From DQ towards DQG, one inequality at a time: hydrogen peroxide (HOOH), (10e, 8o)

The model geometry is C2, with these bond lengths in Å: O1–O2 1.42; O1–H1, O2–H2 0.97. Angle: H1–O1–O2 101°. Dihedral: H1–O1–O2–H2 −117°. H is the Coulomb Hamiltonian of 10 electrons in the 8 natural orbitals of a ¹A CASSCF/def2-SVP solution, with 4 inner orbitals (2 a, 2 b) kept full. This finite model is defined by its integrals in double precision, and its lower bounds say nothing about the continuum.

Orbitals (C2 labels; main atomic weights):
1 (a): mainly s; O 2s 88%
2 (b): mainly s; O 2s 76%, O 2p 22%
3 (b): σ(O–H); O 2p 65%, H 1s 28%
4 (a): σ(O–H); O 2p 69%, H 1s 28%
5 (a): σ(O1–O2); O 2p 97%
6 (b): σ*(O1–O2); O 2p 87%, O 2s 10%
7 (a): σ*(O–H); H 1s 56%, O 2p 23%, non-valence 11%
8 (b): σ*(O–H); H 1s 63%, O 2p 21%

The determinant Φ with occupations |22222000⟩ lies at −150.6487 hartree. E is H's lowest singlet eigenvalue, in millihartree (mEh) from there, and −E will be called the correlation energy. Starting from the DQ lower bound, how much does each short violated inequality of type G buy?

Energy bounds are rounded outwards (lower ones down, upper ones up). The gaps and percentages that follow come from the printed numbers.

⟨H⟩ is linear in the one- and two-electron density matrices (the moments), so its minimum under conditions that every state obeys is a lower bound, here certified in interval arithmetic. The minimizing moments are called the optimum. With annihilators a, occupations n = a†a and their total N, ⟨B†B⟩ ≥ 0 for any linear combination B of monomials aa (D), a†a† (Q) or a†a (G). The moments are spin-invariant, and obey the sum rules ⟨X(N − 10)⟩ = ⟨XS_z⟩ = 0 for X = 1 or a†a.

Full CI (600 ¹A functions) gives a state Ψ with the leading weights |22222000⟩ 0.947, |22220200⟩ 0.024, |22112011⟩ 0.0092, |22211101⟩ 0.0037, |22121110⟩ 0.0035, |22202020⟩ 0.0027 and occupations 1.999, 1.997, 1.977, 1.975, 1.942, 0.061, 0.024, 0.024. Ψ proves E ≤ −106.24 and is numerically exact, so a lower bound's gap to that is its own slack. DQ gives E ≥ −365.4, a gap of 244% of the correlation energy, and DQG gives E ≥ −112.25 (5.7%, in 0.4 s). Each step below finds a few monomials that expose a violation in the last optimum, imposes the condition on all their combinations (a small block of its matrix), and minimizes again. Progress is given as a share of the way from DQ to DQG. Moments are uncertified, and those of the DQ optimum include the occupations 1.931, 1.878, 1.656, 1.638, 1.772, 0.335, 0.397, 0.393.

Step 1. The optimum violates G on orbitals 7, 8 [σ*(O–H)]. Take B₁ = a†₈↓a₇↓ and B₂ = a†₇↑a₈↑.
rounded mean of | Ψ | DQ
B₁†B₁ = n₇↓(1−n₈↓) = n₇↓ − n₇↓n₈↓ | 0.012 | 0.009
B₂†B₂ = (1−n₇↑)n₈↑ = n₈↑ − n₇↑n₈↑ | 0.012 | 0.007
B₁†B₂ = a†₇↓a₈↓a†₇↑a₈↑ = a†₇↑a†₇↓a₈↓a₈↑ | 0.005 | −0.220
In the last column the cross term's size exceeds the Cauchy–Schwarz limit √(0.009×0.007) = 0.008. For B = B₁ + B₂, ⟨B†B⟩ = 0.009 + 0.007 − 2×0.220 = −0.424, against 0.034 in Ψ. Then E ≥ −363.1, up by 2.3, and 0.9% of the way.

Step 2. The optimum violates G on orbitals 3, 4 [σ(O–H)] and 7, 8 [σ*(O–H)]. Take B₁ = a†₈↓a₇↓ and B₂ = a†₃↑a₄↑.
rounded mean of | Ψ | after step 1
B₁†B₁ = n₇↓(1−n₈↓) = n₇↓ − n₇↓n₈↓ | 0.012 | 0.060
B₂†B₂ = (1−n₃↑)n₄↑ = n₄↑ − n₃↑n₄↑ | 0.011 | 0.040
B₁†B₂ = a†₇↓a₈↓a†₃↑a₄↑ = a†₃↑a†₇↓a₈↓a₄↑ | −0.005 | −0.141
In the last column the cross term's size exceeds the Cauchy–Schwarz limit √(0.060×0.040) = 0.049. For B = B₁ + B₂, ⟨B†B⟩ = 0.060 + 0.040 − 2×0.141 = −0.182, against 0.013 in Ψ. Then E ≥ −362.8, up by 0.3, and 1.0% of the way.

Step 3. The optimum violates G on orbitals 3, 4 [σ(O–H)] and 7, 8 [σ*(O–H)]. Take B₁ = a†₇↑a₄↑, B₂ = a†₄↓a₇↓ and B₃ = a†₃↑a₈↑.
rounded mean of | Ψ | after step 2
B₁†B₁ = n₄↑(1−n₇↑) = n₄↑ − n₄↑n₇↑ | 0.981 | 0.713
B₂†B₂ = (1−n₄↓)n₇↓ = n₇↓ − n₄↓n₇↓ | 0.006 | 0.091
B₃†B₃ = (1−n₃↑)n₈↑ = n₈↑ − n₃↑n₈↑ | 0.005 | 0.088
B₁†B₂ = a†₄↑a₇↑a†₄↓a₇↓ = a†₄↑a†₄↓a₇↓a₇↑ | −0.053 | −0.275
B₁†B₃ = a†₄↑a₇↑a†₃↑a₈↑ = −a†₃↑a†₄↑a₈↑a₇↑ | −0.004 | −0.225
B₂†B₃ = a†₇↓a₄↓a†₃↑a₈↑ = −a†₃↑a†₇↓a₈↑a₄↓ | 0.001 | −0.092
For B = B₁ + B₂ + B₃, the last column gives ⟨B†B⟩ = 0.713 + 0.091 + 0.088 − 2×0.275 − 2×0.225 − 2×0.092 = −0.292, against 0.880 in Ψ. Then E ≥ −359.6, up by 3.2, and 2.3% of the way.

Step 4. The optimum violates G on orbitals 5 [σ(O1–O2)], 6 [σ*(O1–O2)] and 7, 8 [σ*(O–H)]. Take B₁ = a†₅↑a₇↓ and B₂ = a†₆↑a₈↓.
rounded mean of | Ψ | after step 3
B₁†B₁ = (1−n₅↑)n₇↓ = n₇↓ − n₅↑n₇↓ | 0.002 | 0.073
B₂†B₂ = (1−n₆↑)n₈↓ = n₈↓ − n₆↑n₈↓ | 0.010 | 0.007
B₁†B₂ = a†₇↓a₅↑a†₆↑a₈↓ = −a†₆↑a†₇↓a₈↓a₅↑ | 0.000 | −0.114
In the last column the cross term's size exceeds the Cauchy–Schwarz limit √(0.073×0.007) = 0.023. For B = B₁ + B₂, ⟨B†B⟩ = 0.073 + 0.007 − 2×0.114 = −0.148, against 0.012 in Ψ. Then E ≥ −357.4, up by 2.2, and 3.2% of the way.

Step 5. The optimum violates G on orbitals 5 [σ(O1–O2)], 6 [σ*(O1–O2)] and 7, 8 [σ*(O–H)]. Take B₁ = a†₆↓a₅↓, B₂ = a†₅↑a₆↑ and B₃ = a†₇↑a₈↑.
rounded mean of | Ψ | after step 4
B₁†B₁ = n₅↓(1−n₆↓) = n₅↓ − n₅↓n₆↓ | 0.969 | 0.843
B₂†B₂ = (1−n₅↑)n₆↑ = n₆↑ − n₅↑n₆↑ | 0.028 | 0.103
B₃†B₃ = (1−n₇↑)n₈↑ = n₈↑ − n₇↑n₈↑ | 0.012 | 0.059
B₁†B₂ = a†₅↓a₆↓a†₅↑a₆↑ = a†₅↑a†₅↓a₆↓a₆↑ | −0.155 | −0.327
B₁†B₃ = a†₅↓a₆↓a†₇↑a₈↑ = a†₅↓a†₇↑a₈↑a₆↓ | 0.000 | 0.064
B₂†B₃ = a†₆↑a₅↑a†₇↑a₈↑ = a†₆↑a†₇↑a₈↑a₅↑ | 0.000 | 0.075
For B = B₁ + 2B₂ − B₃, the last column gives ⟨B†B⟩ = 0.843 + 4×0.103 + 0.059 − 4×0.327 − 2×0.064 − 4×0.075 = −0.422, against 0.473 in Ψ. Then E ≥ −351.6, up by 5.8, and 5.5% of the way.

Step 6. The optimum violates G on orbitals 5 [σ(O1–O2)], 6 [σ*(O1–O2)] and 7, 8 [σ*(O–H)]. Take B₁ = a†₅↑a₆↑, B₂ = a†₈↑a₇↑ and B₃ = a†₇↓a₈↓.
rounded mean of | Ψ | after step 5
B₁†B₁ = (1−n₅↑)n₆↑ = n₆↑ − n₅↑n₆↑ | 0.028 | 0.113
B₂†B₂ = n₇↑(1−n₈↑) = n₇↑ − n₇↑n₈↑ | 0.012 | 0.098
B₃†B₃ = (1−n₇↓)n₈↓ = n₈↓ − n₇↓n₈↓ | 0.012 | 0.093
B₁†B₂ = a†₆↑a₅↑a†₈↑a₇↑ = a†₆↑a†₈↑a₇↑a₅↑ | 0.000 | 0.089
B₁†B₃ = a†₆↑a₅↑a†₇↓a₈↓ = a†₆↑a†₇↓a₈↓a₅↑ | 0.000 | 0.048
B₂†B₃ = a†₇↑a₈↑a†₇↓a₈↓ = a†₇↑a†₇↓a₈↓a₈↑ | 0.005 | −0.096
For B = B₁ − B₂ − B₃, the last column gives ⟨B†B⟩ = 0.113 + 0.098 + 0.093 − 2×0.089 − 2×0.048 − 2×0.096 = −0.162, against 0.062 in Ψ. Then E ≥ −349.8, up by 1.8, and 6.2% of the way.

Step 7. The optimum violates G on orbitals 2 [mainly s], 3, 4 [σ(O–H)] and 5 [σ(O1–O2)]. Take B₁ = a†₂↑a₃↓ and B₂ = a†₅↑a₄↓.
rounded mean of | Ψ | after step 6
B₁†B₁ = (1−n₂↑)n₃↓ = n₃↓ − n₂↑n₃↓ | 0.001 | 0.019
B₂†B₂ = n₄↓(1−n₅↑) = n₄↓ − n₄↓n₅↑ | 0.027 | 0.000
B₁†B₂ = a†₃↓a₂↑a†₅↑a₄↓ = a†₃↓a†₅↑a₄↓a₂↑ | 0.000 | −0.030
In the last column B₂ has a mean square of about zero, which by Cauchy–Schwarz leaves no room for such a cross term. For B = B₁ + B₂, ⟨B†B⟩ = 0.019 + 0.000 − 2×0.030 = −0.041, against 0.028 in Ψ. Then E ≥ −349.0, up by 0.8, and 6.5% of the way.

Step 8. The optimum violates G on orbitals 5 [σ(O1–O2)], 6 [σ*(O1–O2)] and 7, 8 [σ*(O–H)]. Take B₁ = a†₆↓a₅↓, B₂ = a†₅↑a₆↑ and B₃ = a†₈↑a₇↑.
rounded mean of | Ψ | after step 7
B₁†B₁ = n₅↓(1−n₆↓) = n₅↓ − n₅↓n₆↓ | 0.969 | 0.845
B₂†B₂ = (1−n₅↑)n₆↑ = n₆↑ − n₅↑n₆↑ | 0.028 | 0.104
B₃†B₃ = n₇↑(1−n₈↑) = n₇↑ − n₇↑n₈↑ | 0.012 | 0.085
B₁†B₂ = a†₅↓a₆↓a†₅↑a₆↑ = a†₅↑a†₅↓a₆↓a₆↑ | −0.155 | −0.270
B₁†B₃ = a†₅↓a₆↓a†₈↑a₇↑ = a†₅↓a†₈↑a₇↑a₆↓ | 0.000 | 0.035
B₂†B₃ = a†₆↑a₅↑a†₈↑a₇↑ = a†₆↑a†₈↑a₇↑a₅↑ | 0.000 | 0.068
For B = B₁ + 3B₂ − 2B₃, the last column gives ⟨B†B⟩ = 0.845 + 9×0.104 + 4×0.085 − 6×0.270 − 4×0.035 − 12×0.068 = −0.455, against 0.339 in Ψ. Then E ≥ −347.4, up by 1.6, and 7.1% of the way.

Step 9. The optimum violates G on orbitals 2 [mainly s], 3, 4 [σ(O–H)] and 5 [σ(O1–O2)]. Take B₁ = a†₂↑a₄↓ and B₂ = a†₅↑a₃↓.
rounded mean of | Ψ | after step 8
B₁†B₁ = (1−n₂↑)n₄↓ = n₄↓ − n₂↑n₄↓ | 0.001 | 0.030
B₂†B₂ = n₃↓(1−n₅↑) = n₃↓ − n₃↓n₅↑ | 0.027 | 0.004
B₁†B₂ = a†₄↓a₂↑a†₅↑a₃↓ = a†₄↓a†₅↑a₃↓a₂↑ | 0.000 | −0.033
In the last column the cross term's size exceeds the Cauchy–Schwarz limit √(0.030×0.004) = 0.011. For B = B₁ + B₂, ⟨B†B⟩ = 0.030 + 0.004 − 2×0.033 = −0.032, against 0.028 in Ψ. Then E ≥ −347.0, up by 0.4, and 7.3% of the way.

Step 10. The optimum violates G on orbitals 3, 4 [σ(O–H)] and 7, 8 [σ*(O–H)]. Take B₁ = a†₈↓a₇↓, B₂ = a†₃↑a₄↑ and B₃ = a†₇↑a₈↑.
rounded mean of | Ψ | after step 9
B₁†B₁ = n₇↓(1−n₈↓) = n₇↓ − n₇↓n₈↓ | 0.012 | 0.084
B₂†B₂ = (1−n₃↑)n₄↑ = n₄↑ − n₃↑n₄↑ | 0.011 | 0.082
B₃†B₃ = (1−n₇↑)n₈↑ = n₈↑ − n₇↑n₈↑ | 0.012 | 0.081
B₁†B₂ = a†₇↓a₈↓a†₃↑a₄↑ = a†₃↑a†₇↓a₈↓a₄↑ | −0.005 | −0.040
B₁†B₃ = a†₇↓a₈↓a†₇↑a₈↑ = a†₇↑a†₇↓a₈↓a₈↑ | 0.005 | −0.056
B₂†B₃ = a†₄↑a₃↑a†₇↑a₈↑ = a†₄↑a†₇↑a₈↑a₃↑ | −0.006 | −0.052
For B = B₁ + B₂ + B₃, the last column gives ⟨B†B⟩ = 0.084 + 0.082 + 0.081 − 2×0.040 − 2×0.056 − 2×0.052 = −0.049, against 0.023 in Ψ. Then E ≥ −346.5, up by 0.5, and 7.5% of the way.

Some later steps, taken in the same way:
step | type | the block's lowest eigenvalue | E ≥ | of the way | gap over −E
15 | G | −0.021 | −344.5 | 8.3% | 224%
20 | G | −0.012 | −342.9 | 8.9% | 223%
30 | G | −0.0072 | −340.4 | 9.9% | 220%
40 | G | −0.0040 | −339.4 | 10% | 219%

At step 10, withdrawing the block of step 1, 2, 3, 4, 5, 6, 7, 8, 9 or 10 would cost under 0.1, under 0.1, 0.4, 0.8, 2.9, under 0.1, 0.5, 2.2, 0.5 or 0.5 mEh. After step 40, the whole matrix still has an eigenvalue of −0.42 in G.